Raising a lower bound with T1 and T2 operators, a few at a time: 8 electrons in 6 orbitals of [H₂N···H···N=CH₂]⁻ with H1 1.13 Å from N2 and 1.42 Å from N5

The reacting complex [H₂N···H···N=CH₂]⁻, with H1 1.13 Å from N2 and 1.42 Å from N5, in a straight line. Bond lengths in Å: N5–C 1.25; C–H7 1.10. We keep 8 electrons in 6 localized RHF/6-31G* orbitals, and freeze the other 18. Filled in the mean field: 1 = σ(C–H7), 2 = p(N5), 3 = sp(N5), 4 = π(N5–C). Empty: 5 = π*(N5–C), 6 = σ*(C–H7).

Let a_p and b_p remove an up and a down electron from orbital p, and E_pq = a_p†a_q + b_p†b_q. Then H = Σ h_pq E_pq + ½ Σ (pq|rs) (E_pq E_rs − δ_qr E_ps) is defined by these rounded integrals, with h_pq = h_qp and (pq|rs) = (qp|rs) = (rs|pq). Any others are set to zero. That can drop small repulsion integrals, apart from their mean field, which we add to h. With that and the rounding, this H is only a model of the active space. Energies are in millihartree.
h11 = −2925, h22 = −3257, h33 = −3509, h44 = −3071, h55 = −2987, h66 = −2138, h12 = −142, h13 = 10, h16 = −316, h23 = −7, h26 = 143, h36 = 5, h45 = −340, h56 = −1
(11|11) = 689, (11|22) = 283, (11|33) = 242, (11|44) = 375, (11|55) = 381, (11|66) = 629, (22|22) = 609, (22|33) = 580, (22|44) = 443, (22|55) = 496, (22|66) = 316, (33|33) = 730, (33|44) = 424, (33|55) = 509, (33|66) = 273, (44|44) = 483, (44|55) = 499, (44|66) = 394, (55|55) = 555, (55|66) = 405, (66|66) = 626
(12|12) = 6, (14|14) = 18, (15|15) = 22, (16|16) = 152, (23|23) = 85, (24|24) = 17, (25|25) = 19, (26|26) = 25, (34|34) = 33, (35|35) = 64, (36|36) = 7, (45|45) = 147, (46|46) = 13, (56|56) = 18
(11|12) = −8, (11|16) = 5, (11|23) = 12, (11|26) = 50, (11|36) = −7, (11|45) = −102, (22|12) = 18, (22|16) = 46, (22|23) = −17, (22|26) = −65, (22|36) = 8, (22|45) = 122, (33|12) = 11, (33|16) = 37, (33|26) = −76, (33|45) = 164, (44|12) = 18, (44|16) = 79, (44|26) = −13, (44|45) = 11, (55|12) = 17, (55|16) = 85, (55|23) = −6, (55|26) = −30, (55|45) = 49, (66|16) = 12, (66|23) = 7, (66|26) = 44, (66|45) = −90
(12|16) = 22, (14|15) = −20, (14|46) = 13, (14|56) = −15, (15|35) = −7, (15|46) = −14, (15|56) = 17, (16|26) = −8, (16|45) = −33, (23|26) = 6, (23|36) = −23, (23|45) = −6, (24|25) = 15, (24|56) = −6, (25|34) = −5, (25|35) = −7, (26|45) = −44, (34|35) = 43, (46|56) = −14

E₀ is the lowest energy of this finite-basis H for 8 electrons with total spin 0. ⟨H⟩ is linear in the moments γ_pq = ⟨E_pq⟩ and Γ(pq|rs) = ⟨E_pq E_rs⟩ − δ_qr γ_ps, the spin-free one- and two-electron reduced density matrices (RDMs). As H is real, we can take the state to be real, with γ_pq = γ_qp and Γ(pq|rs) = Γ(rs|pq) = Γ(qp|sr). Minimizing ⟨H⟩ over all values of the moments that meet a chosen set of necessary conditions is a semidefinite program, and gives a lower bound (the variational 2-RDM method, or bootstrap).

Our operators are the excitations E_pq, the triplet excitations M_pq = √6 b_p†a_q, the singlet pairs S_pq = b_q a_p + b_p a_q, the triplet pairs T_pq = √6 a_q a_p, the hole pairs S† and T†, and c_p = √2 a_p and c†. The square roots only clear fractions. Averaging a state over all directions of its spin leaves γ and Γ unchanged, so we always do so, for trial states too. Then γ and Γ determine the averages of our operators' products, through ⟨a_p†a_q⟩ = γ_pq/2, ⟨a_p†b_r†b_s a_q⟩ = [2Γ(pq|rs) + Γ(ps|rq)]/6 and ⟨a_p†a_r†a_s a_q⟩ = [Γ(pq|rs) − Γ(ps|rq)]/6, and the same with a and b exchanged.

The N-representability conditions that we impose are:
- Sum rules, two for the number of electrons and one for the total spin: Σ γ_pp = 8, Σ_r Γ(pq|rr) = 7γ_pq and Σ_r Γ(pr|rq) = −2γ_pq.
- The square O†O has ⟨O†O⟩ ≥ 0 for every real combination O of the operators in a chosen basis, so that their moment matrix ⟨A†B⟩ is positive semidefinite. It has a block for each type of operator, and the constant 1 counts as type E. Complete blocks give the P (S, T), Q (S†, T†) and G (E, M) conditions.

For a cubic operator O, the three-body terms cancel in the anticommutator {O†, O} = O†O + OO†, which we take as its square. So ⟨{O†, O}⟩ ≥ 0 is one more condition on the same moments (Erdahl). Cubic operators in the basis get blocks of their own, with entries ⟨{A†, B}⟩. The blocks Ec and Ma hold the products E_pq c_r (spin 1/2) and M_pq a_r (spin 3/2), and if complete they give the T2 condition. Sc and Ta hold S_pq c_r (spin 1/2) and T_pq a_r (spin 3/2), and give T1. Not all are independent, as S_pq c_r + S_qr c_p + S_rp c_q = 0.

This H is small enough to diagonalize, so we do that first. To make a trial state, we take the main kets of the exact lowest state, and optimize and round their amplitudes. This trial state, which we don't normalize, gives an upper bound. In its kets, pq creates the singlet pair a_p†b_q† + a_q†b_p†, and pp creates a_p†b_p†.
ψ = 1000|11 22 33 44⟩ − 180|11 22 33 55⟩ − 83|22 33 44 66⟩ − 43|11 22 44 55⟩ + 31|11 26 33 45⟩ − 19|11 33 44 55⟩ − 17|14 22 33 56⟩ + 16|22 33 55 66⟩ + 14|11 26 33 44⟩ − 13|11 33 44 66⟩ + 11|11 22 33 45⟩ − 11|12 33 44 66⟩ − 10|22 33 44 55⟩ − 7|11 23 44 55⟩ − 5|11 22 33 66⟩ − 5|13 22 44 55⟩ + 4|11 33 55 66⟩ + 4|22 44 55 66⟩ − 3|11 33 45 66⟩ + 3|16 22 33 45⟩ − 2|11 22 44 66⟩ + 2|11 26 44 55⟩ − 2|12 33 45 66⟩ + 2|16 22 44 55⟩
Its energy is U ≈ −13993.611, and its correlation energy, counted from its first ket, is 51. The orbitals hold 1.98, 1.99, 2.00, 1.93, 0.07 and 0.02 electrons, each rounded separately. By the gap we mean U minus the lower bound, and by a gain or loss a rise or fall of the lower bound. We also use E₀ to judge our progress and decide when to stop.

We start with every linear and quadratic operator in the basis. The bound is then −13995.851.

At each step we look for single operators or small groups that would rule out the current minimizer, and shortlist them, mainly by cheap estimates that use ψ. We try each candidate by solving again, and keep the one that raises the bound most per operator. Those that we show or work through are picked afterwards: the winner, and a sample that favours large gains and violations. Choices are made before rounding, and ties or very near ties are broken arbitrarily. Gains, losses and computed bounds follow from the rounded gaps, so a very small gain or loss shows as zero. Moments, matrix entries, weights and other diagnostics are each rounded from unrounded values, so they can disagree in the last digits, or show as zero when small. Numbers are computed in floating point unless they are called proved. Proved bounds are rounded outwards, and the windows between them come from the printed numbers, as do percentages. By the minimizer we mean the optimal moments, taken near their analytic centre if they aren't unique.

The dual solution is a certificate: it writes ⟨H⟩ as the bound plus nonnegative terms, such as weighted squares. A term's slack is its value in ψ, so the slacks add up to the gap and show where the bound, or ψ, falls short. In a tight certificate, an operator's square can therefore have a large weight only if the operator nearly annihilates ψ. A certificate's split into squares isn't unique, so squares that we quote in different places can come from different splits.

Step 1. The gap is 2.240. We try 13 candidates, and show 6.
Terms with most slack, taking at most one from each block: the square of E56 + 0.87 E14 + 0.69 E15 − 0.47 E41 + … with weight 24 has 0.5; the square of T45† + 0.2 T16† + 0.14 T26† + 0.1 T36† + … with weight 117 has 0.28.
The off-diagonal moments that lower the minimizer's energy most, relative to ψ, are Γ(16|16) = −0.172 (−0.164 in ψ; coefficient 152 in ⟨H⟩, counting every term with this moment), Γ(26|45) = 0.130 (0.119 in ψ; coefficient −88 in ⟨H⟩) and Γ(26|33) = 0.059 (0.055 in ψ; coefficient −152 in ⟨H⟩).
Gains from some candidates: M11a6, M14a5 and M41a5 → 0.263; M11a6 and M41a5 → 0.136; M11a6, M41a5 and M44a6 → 0.165; M11a6, M41a5 and M51a5 → 0.213; M14a6, M41a6 and M44a5 → 0.242; S44c1, S55c1 and S66c1 → 0.055.
A larger group can help where its members can't. So when progress is slow, we may also add many of a block's operators at once, and repeatedly drop those that the certificate needs least. Of the groups along the way that are small enough for one step (never over 14) and keep over 15% of the gain that the pruning starts with, we take the one that gains most per operator. Blocks that are hardly violated or lack fewer than four operators are left out. A dash means that the operators added gain too little to be worth pruning, or that pruning left no such group. In blocks Ec, Ma and Sc the pruning starts from only 64 of the missing operators.
block | lowest eigenvalue if complete | missing operators | gain from all | group left by pruning | its gain | per operator
Ec | −0.018 | 216 | 2.162 | E11c1, E16c1, E16c6, E22c1, E41c5, E45c6, E46c4, E46c5, E51c4, E54c1, E56c4, E56c5, E61c1, E66c1 | 0.149 | 0.011
Ma | −0.016 | 90 | 1.757 | M14a6, M41a6, M44a5, M51a2 | 0.549 | 0.137
Sc | −0.017 | 90 | 1.432 | S11c2, S11c6, S16c2, S22c1, S45c1, S55c1, S66c1, S66c2 | 0.212 | 0.027
We keep M14a6, M41a6, M44a5 and M51a2.

In tables, O combines the new operators, and perhaps some already in the basis, so that its square has a negative average at the minimizer.

Steps 2 to 7, showing only what we keep:
step | gap | add | O | ⟨{O†, O}⟩ | in ψ | gain
2 | 1.691 | M65a6 | M44a5 + 0.8 M65a6 + 0.2 M14a6 | −0.0059 | 0.010 | 0.101
3 | 1.590 | M41a2, M51a6 | M51a6 − 0.4 M65a6 − 0.2 M41a2 | −0.010 | 0.0056 | 0.192
4 | 1.398 | M34a6 | M41a6 − 0.1 M34a6 + 0.03 M51a2 | −0.00073 | 0.0019 | 0.059
5 | 1.339 | M54a5 | M44a5 + 0.4 M54a5 + 0.17 M14a6 | −0.00088 | 0.0017 | 0.048
6 | 1.291 | M61a5 | M54a5 + 0.2 M61a5 | −0.0029 | 0.0029 | 0.096
7 | 1.195 | M61a4 | M44a5 + 0.1 M14a6 − 0.01 M61a4 | −0.00053 | 0.000091 | 0.043

If a square averages to −v at the minimizer, forcing it up to zero should raise the bound by about kv²/2, where k is its stiffness. A new operator often gains more than that, since it allows other squares too. One extra solve gives the stiffness of every square: 1/k = gᵀ(∇²Φ)⁻¹g, where g is the gradient of that average with respect to the independent moments, and Φ = −μ Σ log det is the interior-point solver's barrier, summed over the blocks and scalar inequalities, at the central path's point with μ = gap/200.

Step 8. The gap is 1.152. We try 32 candidates, and show 7.
Terms with most slack: the square of E45 − 0.45 E26 − 0.43 E11 + 0.59 + … with weight 228 has 0.38; the square of M51a6 − 0.43 M54a5 − 0.41 M44a5 + 0.27 M41a6 + … with weight 61 has 0.10; the square of T16† + 0.55 T26† − 0.47 T45† − 0.11 T13† + … with weight 42 has 0.08.
add | lowest eigenvector of the enlarged matrix | eigenvalue −v | eigenvector's square in ψ | k | kv²/2 | gain
M11a4 | 0.7 M51a6 + 0.6 M11a4 + 0.3 M41a6 − 0.1 M41a2 + … | −0.0034 | 0.0012 | 3900 | 0.023 | 0.024
M11a5 | 0.8 M11a5 + 0.5 M41a6 − 0.3 M51a6 − 0.3 M44a5 + … | −0.0047 | 0.0015 | 2400 | 0.027 | 0.038
M12a5 | 0.7 M54a5 + 0.6 M41a6 − 0.4 M44a5 − 0.1 M12a5 + … | −0.00014 | 0.00059 | 47000 | <0.001 | 0.004
M15a6 | 0.7 M54a5 + 0.7 M51a6 − 0.2 M65a6 − 0.016 M15a6 + … | −0.0012 | 0.0012 | 75000 | 0.054 | 0.050
M52a6 | 0.6 M54a5 − 0.6 M51a6 − 0.4 M41a6 + 0.2 M52a6 + … | −0.00063 | 0.00065 | 78000 | 0.015 | 0.032
M62a4 | 0.7 M51a6 − 0.5 M41a6 − 0.4 M65a6 − 0.014 M62a4 + … | −0.00071 | 0.0024 | 30000 | 0.008 | 0.017
M64a6 | 0.6 M54a5 − 0.6 M51a6 − 0.4 M41a6 − 0.3 M64a6 + … | −0.0014 | 0.0020 | 13000 | 0.013 | 0.029
We keep M15a6, which takes two electrons from π*(N5–C) and σ*(C–H7) and puts one into σ(C–H7). To see why M54a5 and M15a6 go together, note that (M54a5)†|14 22 33 56⟩ = −(M15a6)†|11 22 33 44⟩. These kets have amplitudes −17 and 1000 in ψ, so they cancel in the adjoint of M54a5 − 0.017 M15a6. Its square averages to 0.0016 in ψ, against 0.0033 for M54a5 alone. The new certificate has M15a6 in the square of M51a6 + 0.85 M54a5 + 0.48 M41a6 − 0.019 M15a6 + …, with weight 39, and its cross terms with M15a6 supply 4.5 of the coefficient 22 of Γ(15|15) in ⟨H⟩.

Step 9. The gap is 1.102. We try 31 candidates, and show 9.
Slack in each block or other part of the certificate, leaving out any that rounds to zero: E 0.44, M 0.09, S 0.03, S† 0.18, T† 0.20, Ma 0.16.
(a) For A = M42a6, B = M41a6, C = M65a6 and D = M34a6,
⟨{A†, A}⟩ = 3γ44 − 2Γ(22|44) + Γ(22|66) − Γ(24|42) − Γ(26|62) − 2Γ(44|66) − Γ(46|64) = 0.00698
⟨{A†, B}⟩ = −2Γ(12|44) + Γ(12|66) − Γ(14|42) − Γ(16|62) = −0.00554, ⟨{B†, B}⟩ = 3γ44 − 2Γ(11|44) + Γ(11|66) − Γ(14|41) − Γ(16|61) − 2Γ(44|66) − Γ(46|64) = 0.0079
⟨{A†, C}⟩ = −Γ(24|65) − 2Γ(25|64) = −0.00534, ⟨{B†, C}⟩ = −Γ(14|65) − 2Γ(15|64) = −0.0025, ⟨{C†, C}⟩ = 3γ66 − Γ(55|66) − 2Γ(56|65) − 3Γ(66|66) = 0.0148
⟨{A†, D}⟩ = −3Γ(24|34) = 0.0078, ⟨{B†, D}⟩ = −3Γ(14|34) = 0.0086, ⟨{C†, D}⟩ = −Γ(34|56) − 2Γ(36|54) = −0.0015, ⟨{D†, D}⟩ = 3γ33 − 2Γ(33|44) − 2Γ(33|66) − Γ(34|43) − Γ(36|63) + Γ(44|66) − Γ(46|64) = 0.198
So O = A + 0.8B + 0.5C − 0.1D has ⟨{O†, O}⟩ = −0.0013, against 0.0034 in ψ.
Adding M42a6 would give the enlarged matrix the lowest eigenvalue −0.0022, whose eigenvector's square has stiffness 6500, which suggests a gain of 0.016. It gains 0.033.
(b) The minimizer has Γ(14|65) = 0.0020 (0.0011 in ψ; coefficient −30 in ⟨H⟩). For A = M41a6, B = M11a5 and C = M51a2,
⟨{A†, A}⟩ = 3γ44 − 2Γ(11|44) + Γ(11|66) − Γ(14|41) − Γ(16|61) − 2Γ(44|66) − Γ(46|64) = 0.0079
⟨{A†, B}⟩ = −2Γ(14|65) − Γ(15|64) = −0.0043, ⟨{B†, B}⟩ = 3γ11 − 3Γ(11|11) − Γ(11|55) − 2Γ(15|51) = 0.0050
⟨{A†, C}⟩ = −Γ(25|46) − 2Γ(26|45) = −0.187, ⟨{B†, C}⟩ = −3Γ(15|25) = 0.009, ⟨{C†, C}⟩ = 3γ55 + Γ(11|22) − 2Γ(11|55) − Γ(12|21) − Γ(15|51) − 2Γ(22|55) − Γ(25|52) = 5.73
So O = A + 0.7B + 0.03C has ⟨{O†, O}⟩ = −0.0014, against 0.0013 in ψ.
Adding M11a5 would give eigenvalue −0.0033 and stiffness 3000, so we expect 0.016. It gains 0.030.
Gains from other candidates: M21a4 → 0.018; M32a4 → 0.009; M35a6 → 0.022; M44a6 and M62a6 → 0.002; M52a6 → 0.031; M62a4 → 0.015; S24c1, S56c1 and S66c4 → 0.012.
We keep M42a6, which takes two electrons from p(N5) and σ*(C–H7) and puts one into π(N5–C). Since M42a6 takes an electron from the nearly empty σ*(C–H7), and its adjoint puts an electron into the nearly full p(N5), both nearly annihilate ψ, and its square averages to only 0.0063 there. The new certificate has M42a6 in the square of M44a5 − 0.74 M51a6 + 0.42 M41a6 + 0.21 M42a6 + …, with weight 41, and its cross terms with M42a6 supply −7.2 of the coefficient −16 of Γ(16|62) in ⟨H⟩.

Step 10. The gap is 1.069. We try 32 candidates, and show 8.
(a) The minimizer has Γ(26|62) = −0.0085 (−0.0113 in ψ; coefficient 25 in ⟨H⟩) and Γ(55|66) = 0.014 (0.006 in ψ). For A = M41a6, B = M65a6, C = M22a5 and D = M51a2,
⟨{A†, A}⟩ = 3γ44 − 2Γ(11|44) + Γ(11|66) − Γ(14|41) − Γ(16|61) − 2Γ(44|66) − Γ(46|64) = 0.0079
⟨{A†, B}⟩ = −Γ(14|65) − 2Γ(15|64) = −0.0024, ⟨{B†, B}⟩ = 3γ66 − Γ(55|66) − 2Γ(56|65) − 3Γ(66|66) = 0.0145
⟨{A†, C}⟩ = 0, ⟨{B†, C}⟩ = Γ(22|66) + 2Γ(26|62) = 0.0147, ⟨{C†, C}⟩ = 3γ22 − 3Γ(22|22) − Γ(22|55) − 2Γ(25|52) = 0.0173
⟨{A†, D}⟩ = −Γ(25|46) − 2Γ(26|45) = −0.187, ⟨{B†, D}⟩ = 0, ⟨{C†, D}⟩ = 3Γ(15|25) = 0.044, ⟨{D†, D}⟩ = 3γ55 + Γ(11|22) − 2Γ(11|55) − Γ(12|21) − Γ(15|51) − 2Γ(22|55) − Γ(25|52) = 5.73
So O = A + 0.9B − 0.8C + 0.04D has ⟨{O†, O}⟩ = −0.0034, against 0.0019 in ψ.
Adding M22a5 would give eigenvalue −0.0024 and stiffness 12000, so we expect 0.035. It gains 0.046.
(b) The minimizer has Γ(22|66) = 0.0317 (0.0347 in ψ) and γ66 = 0.0213 (0.0200 in ψ). For A = S66c2 and B = S11c2,
⟨{A†, A}⟩ = 8 − 4γ22 − 8γ66 + 4Γ(22|66) + 4Γ(66|66) = 0.0540
⟨{A†, B}⟩ = 4Γ(16|16) = −0.668, ⟨{B†, B}⟩ = 8 − 8γ11 − 4γ22 + 4Γ(11|11) + 4Γ(11|22) = 7.91
So O = A + 0.08B has ⟨{O†, O}⟩ = −0.0023, against 0.0045 in ψ.
Adding S11c2 and S66c2 would give eigenvalue −0.0023 and stiffness 720, so we expect 0.002. They gain 0.003, though neither helps alone.
Gains from other candidates: M11a4 → 0.050; M11a5 → 0.048; M12a5 → 0.003; M21a4 → 0.011; M32a4 → 0.009; M62a5 → 0.019.
We keep M11a4, which takes two electrons from σ(C–H7) and π(N5–C) and puts one into σ(C–H7).

Step 11. The gap is 1.019. We try 46 candidates, and show 7.
Gains from some candidates: M21a4 → 0.011; M32a4 → 0.009; M35a6 → 0.027; M42a4, M44a6 and M62a6 → 0.002; M43a6 → 0.009; M52a6 → 0.028; S11c2 and S66c2 → 0.005.
We again add many operators at once and prune them. In blocks Ec, Ma and Sc the pruning starts from only 64 of the missing operators.
block | lowest eigenvalue if complete | missing operators | gain from all | group left by pruning | its gain | per operator
Ec | −0.010 | 216 | 0.941 | E11c6, E16c1, E41c5, E44c6, E45c1, E46c4, E51c4, E55c6, E56c5, E62c1 | 0.090 | 0.0090
Ma | −0.0093 | 76 | 0.536 | M11a5, M21a5, M24a6, M25a6, M62a4 | 0.143 | 0.029
Sc | −0.0070 | 90 | 0.286 | S11c2, S11c6, S12c6, S16c2, S22c1, S22c6, S56c4, S66c1, S66c2 | 0.076 | 0.0084
We keep M11a5, M21a5, M24a6, M25a6 and M62a4.

Step 12. The gap is 0.876. We try 31 candidates, and show 6.
Gains from some candidates: M12a4 → 0.023; M12a5 → 0.028; M21a4 → 0.024; M22a5 → 0.003; M24a5 → 0.001; M32a5 → 0.002.
We again add many operators at once and prune them. In blocks Ec, Ma and Sc the pruning starts from only 64 of the missing operators.
block | lowest eigenvalue if complete | missing operators | gain from all | group left by pruning | its gain | per operator
Ec | −0.0066 | 216 | 0.798 | E11c1, E11c2, E16c6, E22c1, E42c4, E44c6, E45c6, E46c4, E46c5, E56c4, E66c1 | 0.025 | 0.0023
Ma | −0.0065 | 71 | 0.393 | M12a6, M13a6, M21a4, M21a6, M24a5, M34a5, M42a5, M45a6, M52a4, M53a4, M61a2, M61a3, M61a6 | 0.098 | 0.0075
Sc | −0.0069 | 90 | 0.216 | S11c2, S11c6, S16c2, S22c1, S56c4, S66c1, S66c2 | 0.103 | 0.015
We keep M12a5, which takes two electrons from p(N5) and π*(N5–C) and puts one into σ(C–H7).

Step 13. The gap is 0.848. We try 31 candidates, and show 6.
Terms with most slack: the square of E45 − 0.43 E26 − 0.41 E11 − 0.37 E66 + … with weight 231 has 0.37.
The minimizer has γ66 = 0.0213 (0.0200 in ψ) and Γ(22|66) = 0.0338 (0.0347 in ψ). For A = S66c2 and B = S11c2,
⟨{A†, A}⟩ = 8 − 4γ22 − 8γ66 + 4Γ(22|66) + 4Γ(66|66) = 0.05547
⟨{A†, B}⟩ = 4Γ(16|16) = −0.6644, ⟨{B†, B}⟩ = 8 − 8γ11 − 4γ22 + 4Γ(11|11) + 4Γ(11|22) = 7.910
So O = A + 0.084B has ⟨{O†, O}⟩ = −0.00034, against 0.0045 in ψ.
Adding S11c2 and S66c2 would give eigenvalue −0.00034 and stiffness 1000, so we expect less than 0.001. They gain 0.000.
Other candidates:
add | eigenvector | −v | in ψ | k | kv²/2 | gain
M12a4 | 0.7 M54a5 − 0.5 M11a5 + 0.3 M44a5 + 0.1 M12a4 + … | −0.00049 | 0.00047 | 180000 | 0.022 | 0.032
M21a4 | 0.6 M54a5 + 0.5 M11a5 + 0.5 M21a4 − 0.3 M51a6 + … | −0.00090 | 0.00084 | 18000 | 0.007 | 0.026
M32a4 | 0.7 M51a6 + 0.5 M65a6 − 0.3 M11a5 − 0.07 M32a4 + … | −0.000061 | 0.00086 | 81000 | <0.001 | 0.002
M33a5 | 0.7 M65a6 + 0.5 M11a5 + 0.3 M33a5 − 0.1 M24a6 + … | −0.000094 | 0.00029 | 68000 | <0.001 | 0.002
M64a6 | 0.6 M65a6 − 0.5 M54a5 + 0.5 M44a5 + 0.2 M64a6 + … | −0.00016 | 0.00039 | 130000 | 0.002 | 0.005
We keep M12a4, which takes two electrons from p(N5) and π(N5–C) and puts one into σ(C–H7). Since M12a4 puts an electron into the nearly full σ(C–H7), and its adjoint puts an electron into the nearly full p(N5), both nearly annihilate ψ, and its square averages to only 0.046 there. The new certificate has M12a4 in the square of M54a5 − 0.95 M11a5 + 0.87 M44a5 + 0.14 M12a4 + …, with weight 40, and its cross terms with M12a4 supply 11 of the coefficient 34 of Γ(12|55) in ⟨H⟩.

Step 14. The gap is 0.816. We try 48 candidates, and show 6.
Slack by part: E 0.41, M 0.04, S 0.04, S† 0.14, T† 0.10, Ma 0.09.
The minimizer has γ66 = 0.0213 (0.0200 in ψ). For A = S66c2, B = S45c6 and C = S11c2,
⟨{A†, A}⟩ = 8 − 4γ22 − 8γ66 + 4Γ(22|66) + 4Γ(66|66) = 0.0549
⟨{A†, B}⟩ = −2Γ(24|65) − 2Γ(25|64) = −0.0062, ⟨{B†, B}⟩ = 4 − 2γ44 − 2γ55 − 2γ66 + 2Γ(44|55) + Γ(44|66) + 2Γ(45|54) + Γ(55|66) = 0.022
⟨{A†, C}⟩ = 4Γ(16|16) = −0.665, ⟨{B†, C}⟩ = 0, ⟨{C†, C}⟩ = 8 − 8γ11 − 4γ22 + 4Γ(11|11) + 4Γ(11|22) = 7.91
So O = A + 0.3B + 0.08C has ⟨{O†, O}⟩ = −0.0026, against 0.0027 in ψ.
Adding S11c2, S45c6 and S66c2 would give eigenvalue −0.0025 and stiffness 1100, so we expect 0.003. They gain 0.005, though none of them helps alone.
Other candidates:
add | eigenvector | −v | in ψ | k | kv²/2 | gain
M21a4 | 0.6 M21a4 + 0.6 M54a5 + 0.4 M41a6 + 0.2 M11a5 + … | −0.00083 | 0.00086 | 9400 | 0.003 | 0.011
M24a5 | 0.7 M65a6 + 0.7 M11a5 − 0.1 M24a6 − 0.1 M24a5 + … | −0.000070 | 0.00038 | 44000 | <0.001 | 0.000
M43a6 | 0.6 M42a6 + 0.5 M41a6 − 0.4 M54a5 − 0.2 M43a6 + … | −0.00031 | 0.0011 | 13000 | 0.001 | 0.004
M51a3 | 0.9 M11a5 + 0.2 M65a6 − 0.2 M12a5 + 0.006 M51a3 + … | −0.00019 | 0.00035 | 190000 | 0.003 | 0.010
S11c2, S66c2 | S66c2 + 0.08 S11c2 | −0.00093 | 0.0044 | 1000 | <0.001 | 0.001
We keep M21a4, which takes two electrons from σ(C–H7) and π(N5–C) and puts one into p(N5).

Step 15. The gap is 0.805. We try 48 candidates, and show 7.
The minimizer has Γ(22|26) = 0.0313 (0.0279 in ψ; coefficient −130 in ⟨H⟩). For A = M21a6, B = M21a2 and C = M55a6,
⟨{A†, A}⟩ = 3γ22 − 2Γ(11|22) + Γ(11|66) − Γ(12|21) − Γ(16|61) − 2Γ(22|66) − Γ(26|62) = 0.00278
⟨{A†, B}⟩ = Γ(11|26) − Γ(12|61) − 3Γ(22|26) = −0.00561, ⟨{B†, B}⟩ = 3γ22 − Γ(11|22) − 2Γ(12|21) − 3Γ(22|22) = 0.0168
⟨{A†, C}⟩ = −Γ(12|55) − 2Γ(15|52) = 0.00371, ⟨{B†, C}⟩ = 0, ⟨{C†, C}⟩ = 3γ55 − 3Γ(55|55) − Γ(55|66) − 2Γ(56|65) = 0.0122
So O = A + 0.3B − 0.3C has ⟨{O†, O}⟩ = −0.00020, against 0.0026 in ψ.
Adding M21a2, M21a6 and M55a6 would give eigenvalue −0.00038 and stiffness 4900, so we expect less than 0.001. They gain 0.001.
Other candidates:
add | eigenvector | −v | in ψ | k | kv²/2 | gain
M12a6, M21a6, M55a6 | 0.9 M21a6 − 0.3 M55a6 − 0.3 M65a6 + 0.2 M12a6 + … | −0.0010 | 0.0011 | 7100 | 0.004 | 0.006
M22a4 | 0.6 M44a5 + 0.6 M65a6 − 0.3 M51a6 + 0.1 M22a4 + … | −0.000080 | 0.00028 | 320000 | 0.001 | 0.004
M31a3, M31a6, M32a6 | 0.8 M31a3 − 0.5 M31a6 − 0.2 M32a6 − 0.1 M41a6 + … | −0.00030 | 0.0010 | 19000 | 0.001 | 0.002
M51a3 | 0.9 M11a5 + 0.2 M65a6 − 0.2 M12a5 + 0.006 M51a3 + … | −0.00020 | 0.00046 | 250000 | 0.005 | 0.012
S11c2, S45c6, S66c2 | S66c2 + 0.2 S45c6 + 0.08 S11c2 | −0.0018 | 0.0026 | 1300 | 0.002 | 0.004
S11c2, S66c2 | S66c2 + 0.08 S11c2 | −0.00038 | 0.0044 | 1200 | <0.001 | 0.001
We keep M51a3, which takes two electrons from σ(C–H7) and sp(N5) and puts one into π*(N5–C).

Step 16. The gap is 0.793. We try 48 candidates, and show 5.
Gains from some candidates: M41a3 → 0.003; M43a6 → 0.005; M64a6 → 0.005; S11c2, S45c6 and S66c2 → 0.004; S11c2, S66c1 and S66c2 → 0.002.
We again add many operators at once and prune them. In blocks Ec, Ma and Sc the pruning starts from only 64 of the missing operators.
block | lowest eigenvalue if complete | missing operators | gain from all | group left by pruning | its gain | per operator
Ec | −0.0068 | 216 | 0.715 | E11c6, E16c1, E41c5, E44c6, E45c1, E46c4, E51c4, E55c6, E56c5, E62c1 | 0.017 | 0.0017
Ma | −0.0061 | 67 | 0.310 | M12a6, M13a6, M21a6, M24a5, M34a5, M42a5, M45a6, M52a4, M53a4, M61a2, M61a3, M61a6 | 0.057 | 0.0048
Sc | −0.0070 | 90 | 0.157 | S11c2, S11c6, S12c6, S16c2, S22c1, S44c1, S45c1, S55c1, S66c1, S66c2 | 0.086 | 0.0086
We keep S11c2, S11c6, S12c6, S16c2, S22c1, S44c1, S45c1, S55c1, S66c1 and S66c2.

Step 17. The gap is 0.707. We try 36 candidates, and show 7.
The minimizer has γ66 = 0.0212 (0.0200 in ψ). For A = S66c2, B = S45c6, C = S11c2 and D = S22c1,
⟨{A†, A}⟩ = 8 − 4γ22 − 8γ66 + 4Γ(22|66) + 4Γ(66|66) = 0.05762
⟨{A†, B}⟩ = −2Γ(24|65) − 2Γ(25|64) = −0.0065, ⟨{B†, B}⟩ = 4 − 2γ44 − 2γ55 − 2γ66 + 2Γ(44|55) + Γ(44|66) + 2Γ(45|54) + Γ(55|66) = 0.0197
⟨{A†, C}⟩ = 4Γ(16|16) = −0.6632, ⟨{B†, C}⟩ = 0, ⟨{C†, C}⟩ = 8 − 8γ11 − 4γ22 + 4Γ(11|11) + 4Γ(11|22) = 7.91
⟨{A†, D}⟩ = −4Γ(16|26) = −0.084, ⟨{B†, D}⟩ = 0, ⟨{C†, D}⟩ = 4γ12 − 4Γ(11|12) − 4Γ(12|22) = 0.01, ⟨{D†, D}⟩ = 8 − 4γ11 − 8γ22 + 4Γ(11|22) + 4Γ(22|22) = 7.89
So O = A + 0.3B + 0.08C + 0.01D has ⟨{O†, O}⟩ = −0.00087, against 0.0019 in ψ.
Adding S45c6 would give eigenvalue −0.0014 and stiffness 3900, so we expect 0.004. It gains 0.019.
Gains from other candidates: M35a6 → 0.005; S22c6 → 0.000; S36c1 → 0.001; S46c5 → 0.011; S56c4 → 0.017; S66c3 → 0.002.
We keep S45c6, which takes three electrons from π(N5–C), π*(N5–C) and σ*(C–H7). The new certificate has S45c6 in the square of S66c1 + 0.46 S66c2 − 0.27 S16c2 + 0.18 S45c6 + …, with weight 32, and its cross terms with S45c6 supply −24 of the coefficient −30 of Γ(14|65) in ⟨H⟩.

Step 18. The gap is 0.688. We try 38 candidates, and show 4.
Gains from some candidates: M21a6, M52a4 and M55a6 → 0.000; M31a4 → 0.003; S44c6 → 0.010; S44c6 and S55c2 → 0.020.
We again add many operators at once and prune them. In blocks Ec, Ma and Sc the pruning starts from only 64 of the missing operators.
block | lowest eigenvalue if complete | missing operators | gain from all | group left by pruning | its gain | per operator
Ec | −0.0056 | 216 | 0.610 | E11c5, E14c1, E15c1, E22c4, E26c4, E33c6, E36c3, E44c4, E44c5, E45c4, E45c5, E55c4, E62c4, E62c5 | 0.040 | 0.0029
Ma | −0.0033 | 67 | 0.205 | – | – | –
Sc | −0.0020 | 79 | 0.052 | S44c6, S55c2 | 0.020 | 0.010
We keep S44c6, which takes three electrons from π(N5–C) and σ*(C–H7).

Step 19. The gap is 0.678. We try 39 candidates, and show 9.
add | eigenvector | −v | in ψ | k | kv²/2 | gain
M21a6, M24a5, M42a5 | 0.6 M65a6 + 0.4 M54a5 + 0.3 M44a5 − 0.3 M24a5 + … | −0.00019 | 0.00033 | 5000 | <0.001 | 0.001
M21a6, M42a5, M55a6 | 0.7 M41a6 − 0.4 M44a5 − 0.3 M65a6 + 0.3 M51a6 + … | −0.000051 | 0.00024 | 27000 | <0.001 | 0.001
M24a5, M42a5, M55a6 | 0.7 M65a6 + 0.4 M44a5 + 0.4 M54a5 + 0.3 M11a5 + … | −0.00015 | 0.00032 | 9100 | <0.001 | 0.001
M62a5, M64a6 | 0.7 M64a6 − 0.6 M54a5 + 0.2 M44a5 + 0.2 M65a6 + … | −0.00046 | 0.00033 | 26000 | 0.003 | 0.008
M64a6 | 0.9 M54a5 + 0.2 M21a4 − 0.2 M44a5 − 0.1 M64a6 + … | −0.000053 | 0.00026 | 190000 | <0.001 | 0.002
S14c5 | 0.8 S66c1 + 0.4 S66c2 − 0.3 S16c2 + 0.06 S14c5 + … | −0.000021 | 0.00084 | 300000 | <0.001 | 0.001
S16c3 | 0.8 S66c1 + 0.4 S66c2 − 0.2 S16c2 + 0.05 S16c3 + … | −0.000037 | 0.00082 | 240000 | <0.001 | 0.001
S55c2 | 0.6 S66c2 + 0.6 S66c1 + 0.4 S45c6 + 0.06 S55c2 + … | −0.00036 | 0.00076 | 27000 | 0.002 | 0.010
S44c2 | 0.6 S66c2 + 0.6 S66c1 + 0.4 S45c6 − 0.01 S44c2 + … | −0.00035 | 0.00066 | 24000 | 0.001 | 0.010
We keep S55c2, which takes three electrons from p(N5) and π*(N5–C).

At steps 4, 14 and 17 we also tried adding many operators at once and pruning them, but got no better small group. With 36 operators added, the bound is −13994.279 and the gap is 0.668. We stop here, after trying two more steps and undoing them, because they gain little per operator. The first one's best candidate, M62a5 and M64a6, would gain 0.009, which is only 0.0045 per operator. Adding many operators at once and pruning them gives no better small group.

To judge what completing one block would gain, we can add up kv²/2 over the negative eigenvectors that it would have at the last minimizer:
block | lowest eigenvalue | Σ kv²/2 | gain
Ec | −0.0053 | 0.60 | 0.590
Ma | −0.0030 | 0.10 | 0.185
Sc | −0.0012 | 0.003 | 0.032
Ta | 0.0004 | 0 | 0.000
Completing every cubic block would leave a gap of 0.075.

Call an orbital full if it holds over 1.5 electrons in ψ, empty if under 0.5, and otherwise half-full. This is what the bound loses when a whole class of operators is taken out of the basis, leaving aside the constant and any linear operators:
block | takes electrons from | puts them into | operators | loss
Ma | full, full | full | 4 | 0.076
Ma | empty, full | full | 9 | 0.752
Ma | empty, empty | full | 2 | 0.094
Ma | full, full | empty | 4 | 0.242
Ma | empty, full | empty | 3 | 0.266
Ma | empty, empty | empty | 1 | 0.189
Sc | full, full, full | – | 3 | 0.111
Sc | empty, full, full | – | 5 | 0.063
Sc | empty, empty, full | – | 5 | 0.125

A cheaper search takes the candidate with the highest score per operator at each step, without trying the others. Let −v be the lowest eigenvalue that the candidate's block would have at the minimizer, and s the average in ψ of that eigenvector's square. To offset the factors √6, we divide the violations in blocks Ma and Ta by 1.5 before comparing them. From the same start, each score picks up to 13 operators, and stops sooner if it finds no candidate that fits. These are its picks, and the gap after each:
By the violation v: S55c1 and S66c1 → 2.220; S44c1 → 2.185; S45c1 → 2.155; S46c5 and S56c4 → 2.032; S11c2 and S66c2 → 1.965; S22c1 → 1.911; S15c6, S24c1, S56c1 and S66c4 → 1.721.
By the relative violation v/(v + s): M11a6 and M41a5 → 2.104; M22a6 → 2.066; M14a5 → 1.916; M41a4 → 1.831; M51a4 → 1.744; M21a6 → 1.673; M61a2 → 1.520; M55a6 → 1.456; M12a6 → 1.327; M24a5 → 1.316; M52a4 → 1.291; M62a6 → 1.245.
By their product v²/(v + s): M11a6, M14a5 and M41a5 → 1.977; M12a6, M21a6 and M44a6 → 1.704; M61a2 → 1.548; S11c6, S12c6, S16c2 and S22c6 → 1.490; M51a4 → 1.342; M55a6 → 1.301.
By the estimate kv²/2, capped at gap × v/(v + s): M11a6, M14a5 and M41a5 → 1.977; M12a6, M21a6 and M44a6 → 1.704; M51a4 → 1.539; M61a2 → 1.426; M11a5, M14a6, M41a2 and M51a6 → 1.361; M41a6 → 1.308.
The search above, which also added many operators at once and pruned them, left 1.069 after 13 operators.

The sum-of-squares certificate for the conditions that we chose, rounded to rational numbers and verified in exact arithmetic, proves E₀ ≥ −13994.279. These are some of its main squares:
weight | operator | slack
220 | E45 − 0.44 E26 − 0.37 E11 + 0.69 + … | 0.32
55 | S44† − 0.26 S45† + 0.18 S55† + 0.1 S26† + … | 0.05
118 | M41a6 + 0.36 M51a6 − 0.1 M42a6 − 0.09 M65a6 + … | 0.03
79 | M44a5 + 0.44 M65a6 − 0.35 M11a5 + 0.35 M54a5 + … | 0.01
36 | S66c1 + 0.47 S66c2 + 0.32 S45c6 − 0.27 S16c2 + … | 0.03
34 | M65a6 + 0.72 M11a5 − 0.32 M42a6 + 0.22 M21a4 + … | 0.02
Note that S44†|11 22 33 55⟩ = S55†|11 22 33 44⟩. These kets have amplitudes −180 and 1000 in ψ, so they cancel in S44† + 0.18 S55†. Its square averages to 0.0002 in ψ, against 0.12 for S44† alone.

With the trial state, we have proved −13994.279 ≤ E₀ ≤ −13993.610, a window of 0.669, or 1.3% of ψ's correlation energy. Our earlier diagonalization gave E₀ ≈ −13993.655, so the lower bound is off by 0.624 and the upper by 0.045.